Bound states of a waveguide link with two leads

· · · · ↑ ·
· A · B C ·
· D · · E F
G H I J K ·
L · · M N O
· · P Q · ↓

The lettered columns are 2, 1, 1, 3, 2 and 3 wide, and the rows, from the top, 3, 3, 3, 3 and 2 high. Each arrow continues its row or column to infinity. With hard walls, bound the eigenvalues λₙ of −∇² below the continuum.

Bounds are rounded outwards (lower ones down, upper ones up). Gaps and binding energies come from the printed numbers.

The leads are 2 and 3 wide, so the continuum's edge is π²/9 = 1.096623. Hersch's method gives each shared border its own number p, and adds p∫ψ² over that border to the energy on one side and −p∫ψ² on the other, which changes nothing in total. Each piece then separates into intervals with these Robin coefficients at their ends (∞ at walls), and λ₁ is at least the lowest piece's level. The table gives each interval's two coefficients and its ground state, with rounded constants and coordinates measured within the piece, and adds up the exact levels, each rounded down.

piece | x ends: ground state | y ends: ground state | level ≥
A | (∞, ∞): sin(πx) | (−3.06, ∞): sinh(3.06(3−y)) | 9.869 − 9.364 = 0.505
B | (∞, −0.79): sinh(0.775x) | (∞, ∞): sin(πy/3) | −0.601 + 1.096 = 0.495
C | (0.79, ∞): sin(1.10(2−x)) | (−0.85, 1.41): sinh(0.847(3−y) + 0.69) | 1.204 − 0.719 = 0.485
D | (∞, ∞): sin(πx) | (−3.06, 3.06): exp(−3.06y) | 9.869 − 9.364 = 0.505
E | (∞, 0.79): sin(1.10x) | (−0.84, 0.85): sinh(0.840(3−y) + 2.6) | 1.204 − 0.706 = 0.498
F | (−0.79, ∞): sinh(0.775(3−x)) | (∞, ∞): sin(πy/3) | −0.601 + 1.096 = 0.495
G | (∞, −0.66): sinh(0.506x) | (1.4, ∞): sin(0.863(3−y)) | −0.256 + 0.744 = 0.488
H | (0.66, −0.64): sinh(0.632x + 1.9) | (∞, 3.06): sin(0.947y) | −0.400 + 0.897 = 0.497
I | (0.64, −0.75): cosh(0.782x + 1.2) | (∞, ∞): sin(πy/3) | −0.612 + 1.096 = 0.484
J | (0.75, 0.07): sin(0.412x + 0.50) | (0.06, ∞): sin(0.559(3−y)) | 0.169 + 0.312 = 0.481
K | (−0.07, ∞): sin(0.738(2−x)) | (−0.31, 0.84): sinh(0.235(3−y) + 0.29) | 0.544 − 0.056 = 0.488
L | (∞, ∞): sin(πx/2) | (∞, −1.4): sinh(1.40y) | 2.467 − 1.959 = 0.508
M | (∞, 0.19): sin(0.622x) | (0.67, −0.06): sin(0.314y + 0.44) | 0.387 + 0.098 = 0.485
N | (−0.19, 0.45): sin(0.195(2−x) + 0.41) | (∞, 0.31): sin(0.668y) | 0.037 + 0.446 = 0.483
O | (−0.45, ∞): sinh(0.354(3−x)) | (0.78, ∞): sin(0.784(3−y)) | −0.126 + 0.615 = 0.489
P | (∞, −1.58): sinh(1.40x) | (∞, ∞): sin(πy/2) | −1.956 + 2.467 = 0.511
Q | (1.58, ∞): sin(0.878(3−x)) | (∞, −0.67): sinh(0.523y) | 0.771 − 0.274 = 0.497

The lead at C, with p = −1.41, has π²/4 − 1.41² ≥ 0.479 and the lead at O, with p = −0.78, has π²/9 − 0.78² ≥ 0.488. So λ₁ ≥ 0.479.

Cutting off a lead 1.5 widths down with a Robin wall of coefficient κ leaves a tail that costs at least its threshold minus κ². So λₙ is at least the smaller of that and the cut region's n-th level, which finite elements bound by Lehmann–Goerisch. The same functions, with tails that decay at the rate κ, give upper bounds. Binding is the edge minus the upper bound.

n | widest lead's κ | lower | upper | binding/edge | gap/binding
1 | 0.7432 | 0.544131 | 0.544136 | 50.4% | 0.00090%
2 | 0.299 | 1.00709 | 1.00714 | 8.16% | 0.056%

Neumann cuts at the arrows' tails (Robin ones in narrower leads) leave level 3 at or above 1.139, so exactly two levels lie below the edge. The maps give the trial probabilities in percent (uncertified), with the sign of ψ, or ± where both signs matter.

n = 1, with under 1% in the leads:
 · <1  · <1 <1  ·
 · <1  ·  · <1 <1
<1 <1  1 31 12  ·
<1  ·  · 34 19  2
 ·  · <1  1  ·  ·

n = 2, with 19% in the leads:
  ·  <1   ·  <1  <1   ·
  ·  <1   ·   ·  <1  <1
 −1  −2  −4 −18  ±2   ·
 <1   ·   ·  ±3 +16 +35
  ·   ·  <1  <1   ·   ·